Three proposed lower bounds for masses 3, 1 and 1 and charges −1, −1/2 and 5

In the 3D continuum (ħ = 1), three particles with masses 3, 1 and 1 and charges −1, −1/2 and 5 have
H = p₁²/6 + p₂²/2 + p₃²/2 + 1/(2r₁₂) − 5/r₁₃ − 5/(2r₂₃).
E is the bottom of the spectrum at zero total momentum, with no exchange symmetry imposed.
Test these claims.
(a) With reduced masses 3/4 and 1/2, the cross term p₁·p₂ vanishes for s orbitals and the repulsion is positive, so E ≥ −75/8 − 25/16.
(b) Give each attracted particle half of p₃²/2, for reduced masses 1.2 and 2/3, and drop the repulsion: E ≥ −1.2·5²/2 − (2/3)·(5/2)²/2.
(c) p₃² = (p₁ + p₂)² ≤ 2p₁² + 2p₂² decouples the particles, with masses 3/7 and 1/3. Dropping the repulsion, E ≥ −(3/7)·5²/2 − (1/3)·(5/2)²/2.

Final and intermediate bounds are rounded outwards (lower ones down, upper ones up), with their coefficients rounded in the safe direction. Gaps come from the printed bounds.

1. A trial state. Any state's mean energy bounds E from above. Put r₁₂ = x + y, r₁₃ = x + z, r₂₃ = y + z, with volume r₁₂r₁₃r₂₃ dx dy dz. For the weight exp(−αx − βy − γz), let Π = αβγ. In units of 1/Π³, the overlap (the integral of 1) is 2(α + β + γ)(αβ + αγ + βγ) − 4Π, and the integral of 1/r₁₂ is 2α²β² + (α + β + γ)Π. By parts, ψ = e^(−F) has ⟨p²⟩ = ⟨∇²F⟩/2. Take ψ = exp(−r₁₂/2 − 5r₁₃/2 − r₂₃/2).
ψ² has (α, β, γ) = (6, 2, 6), Π = 72 and overlap 2·14·60 − 4·72 = 1392. 1/r₁₂ gives 2·12² + 1008 = 1296, 1/r₁₃ gives 2·36² + 1008 = 3600 and 1/r₂₃ gives 2·12² + 1008 = 1296.
Then p₁² gives (1/2)·1296 + (5/2)·3600 = 9648, p₂² gives (1/2)·1296 + (1/2)·1296 = 1296 and p₃² gives (5/2)·3600 + (1/2)·1296 = 9648. The kinetic energy is (1/6)·9648 + (1/2)·1296 + (1/2)·9648 = 7080 and the net attraction is −(1/2)·1296 + 5·3600 + (5/2)·1296 = 20592.
Multiplying the exponents by λ gives ⟨H⟩ ≤ 5.086207λ² − 14.79310λ. At λ ≈ 1.454, E ≤ −14.79310²/(4·5.086207) ≤ −10.7563.

2. A bound that holds. Since p₃² = (p₁ + p₂)² = p₁²/3 − p₂²/2 + (3/2)((2/3)p₁ + p₂)², the kinetic energy is at least that of masses 3/2 and 2 around a fixed centre. Without 1/(2r₁₂) the ground state is exp(−15r₁₃/2 − 5r₂₃), at −75/4 − 25/4 = −25, and the next level is 75/16 higher. The bare ground state has ⟨r₁₂⟩ = 3/15 + 3/10 − (3·(15/2)² + 7·(15/2)·5 + 3·5²)/(2·(25/2)³) = 0.3704, so by Cauchy–Schwarz 1/(2r₁₂) is at least (1/2)/0.3704 times its projector. That lifts this one state and leaves the next level where it is.
E ≥ −25 + min((1/2)/0.3704, 75/16) = −10950/463 ≥ −23.6502.

3. The claims.
(a) comes to −10.9375, which the bounds here don't decide. The argument fails. The term p₁·p₂ takes both signs, and a correlated state can make it negative.
(b) comes to −17.0834 (rounded down), and is sound. The two atoms don't commute, but a sum of operators is at least the sum of their minima.
(c) comes to −6.3989 (rounded down), and is false: the trial state lies at least 4.3574 below it. That raises the kinetic energy, where a lower bound has to lower it.

Result: −17.0834 ≤ E ≤ −10.7563. Relative to the trial state's total binding, 10.7563, the gaps are 120% (Bazley) and 58.8% (claim (b)).